Power iteration with two-sided bounds for the quantum dimer model on a graph of ten sites and 13 bonds

The bonds ⟨ij⟩ are 1–2, 1–3, 2–4, 3–4, 3–5, 4–6, 5–6, 5–7, 6–8, 6–9, 7–9, 8–10, 9–10. The states are the coverings of all sites by disjoint bonds. Each way of re-pairing two dimers has amplitude −t, and adds v to the energy of the covering that allows it. Enclose the lowest eigenvalue E₀ for
  (a) t = 1; v = −1
  (b) t = 3; v = 2
  (c) t = 2; v = −3

Bounds are rounded outwards (lower ones down, upper ones up). Percentages come from the rounded numbers as printed.

(a) No off-diagonal element is positive, so by Perron–Frobenius some ground state is nonnegative and has every symmetry. The amplitudes are ψ₁ on [1–2 3–4 5–6 7–9 8–10], ψ₂ on [1–2 3–4 5–7 6–8 9–10], ψ₃ on [1–2 3–4 5–7 6–9 8–10], ψ₄ on [1–2 3–5 4–6 7–9 8–10], ψ₅ on [1–3 2–4 5–6 7–9 8–10], ψ₆ on [1–3 2–4 5–7 6–8 9–10], ψ₇ on [1–3 2–4 5–7 6–9 8–10]. On the amplitudes, H acts as
  (Hψ)₁ = −3ψ₁ − ψ₃ − ψ₄ − ψ₅
  (Hψ)₂ = −2ψ₂ − ψ₃ − ψ₆
  (Hψ)₃ = −ψ₁ − ψ₂ − 3ψ₃ − ψ₇
  (Hψ)₄ = −ψ₁ − ψ₄
  (Hψ)₅ = −ψ₁ − 2ψ₅ − ψ₇
  (Hψ)₆ = −ψ₂ − 2ψ₆ − ψ₇
  (Hψ)₇ = −ψ₃ − ψ₅ − ψ₆ − 3ψ₇

For any positive ψ, E₀ lies between the least and the greatest ratio Hψ/ψ (Collatz–Wielandt), taken entry by entry. A well-chosen constant minus H amplifies the ground state. Apply −1 − H repeatedly, removing common factors. Each row gives valid bounds, rounded outwards, with the first entry that sets each, and the best are kept:
ψ | Hψ | least ratio | greatest ratio
(1, 1, 1, 1, 1, 1, 1) | (−6, −4, −6, −2, −4, −4, −6) | −6.0000 (ψ₁) | −2.0000 (ψ₄)
(5, 3, 5, 1, 3, 3, 5) | (−24, −14, −28, −6, −16, −14, −26) | −6.0000 (ψ₄) | −4.6666 (ψ₂)
(19, 11, 23, 5, 13, 11, 21) | (−98, −56, −120, −24, −66, −54, −110) | −5.2381 (ψ₇) | −4.8000 (ψ₄)
(79, 45, 97, 19, 53, 43, 89) | (−406, −230, −504, −98, −274, −220, −460) | −5.1959 (ψ₃) | −5.1111 (ψ₂)
(327, 185, 407, 79, 221, 177, 371) | (−1688, −954, −2104, −406, −1140, −910, −1918) | −5.1699 (ψ₇) | −5.1392 (ψ₄)
The last ψ has ⟨H⟩ = −2741456/530855 ≤ −5.1642.

Hence −5.1699 ≤ E₀ ≤ −5.1642, a gap of 0.26% of the trial energy's depth below the best unsymmetrized configuration (at −3). Numerically (uncertified) E₀ ≈ −5.16425, so the lower bound has over 99% of the slack.

(b) Now
  (Hψ)₁ = 6ψ₁ − 3ψ₃ − 3ψ₄ − 3ψ₅
  (Hψ)₂ = 4ψ₂ − 3ψ₃ − 3ψ₆
  (Hψ)₃ = −3ψ₁ − 3ψ₂ + 6ψ₃ − 3ψ₇
  (Hψ)₄ = −3ψ₁ + 2ψ₄
  (Hψ)₅ = −3ψ₁ + 4ψ₅ − 3ψ₇
  (Hψ)₆ = −3ψ₂ + 4ψ₆ − 3ψ₇
  (Hψ)₇ = −3ψ₃ − 3ψ₅ − 3ψ₆ + 6ψ₇

Apply 8 − H repeatedly:
ψ | Hψ | least ratio | greatest ratio
(1, 1, 1, 1, 1, 1, 1) | (−3, −2, −3, −1, −2, −2, −3) | −3.0000 (ψ₁) | −1.0000 (ψ₄)
(11, 10, 11, 9, 10, 10, 11) | (−24, −23, −30, −15, −26, −23, −27) | −2.7273 (ψ₃) | −1.6666 (ψ₄)
(112, 103, 118, 87, 106, 103, 115) | (−261, −251, −282, −162, −257, −242, −291) | −2.5305 (ψ₇) | −1.8620 (ψ₄)
The last ψ has ⟨H⟩ = (−29232 − 25853 − 33276 − 14094 − 27242 − 24926 − 33465)/(12544 + 10609 + 13924 + 7569 + 11236 + 10609 + 13225) ≤ −2.3594.

Hence −2.5305 ≤ E₀ ≤ −2.3594, a gap of 3.9% of the trial energy's depth below the best unsymmetrized configuration (at 2). Numerically E₀ ≈ −2.3683, so the lower bound has 95% of the slack.

(c) Now
  (Hψ)₁ = −9ψ₁ − 2ψ₃ − 2ψ₄ − 2ψ₅
  (Hψ)₂ = −6ψ₂ − 2ψ₃ − 2ψ₆
  (Hψ)₃ = −2ψ₁ − 2ψ₂ − 9ψ₃ − 2ψ₇
  (Hψ)₄ = −2ψ₁ − 3ψ₄
  (Hψ)₅ = −2ψ₁ − 6ψ₅ − 2ψ₇
  (Hψ)₆ = −2ψ₂ − 6ψ₆ − 2ψ₇
  (Hψ)₇ = −2ψ₃ − 2ψ₅ − 2ψ₆ − 9ψ₇

Apply −3 − H repeatedly:
ψ | Hψ | least ratio | greatest ratio
(1, 1, 1, 1, 1, 1, 1) | (−15, −10, −15, −5, −10, −10, −15) | −15.0000 (ψ₁) | −5.0000 (ψ₄)
(12, 7, 12, 2, 7, 7, 12) | (−150, −80, −170, −30, −90, −80, −160) | −15.0000 (ψ₄) | −11.4285 (ψ₂)
(114, 59, 134, 24, 69, 59, 124) | (−1480, −740, −1800, −300, −890, −720, −1640) | −13.4329 (ψ₃) | −12.2033 (ψ₆)
The last ψ has ⟨H⟩ = (−168720 − 43660 − 241200 − 7200 − 61410 − 42480 − 203360)/(12996 + 3481 + 17956 + 576 + 4761 + 3481 + 15376) ≤ −13.1002.

Hence −13.4329 ≤ E₀ ≤ −13.1002, a gap of 8.1% of the trial energy's depth below the best unsymmetrized configuration (at −9). Numerically E₀ ≈ −13.1185, so the lower bound has 94% of the slack.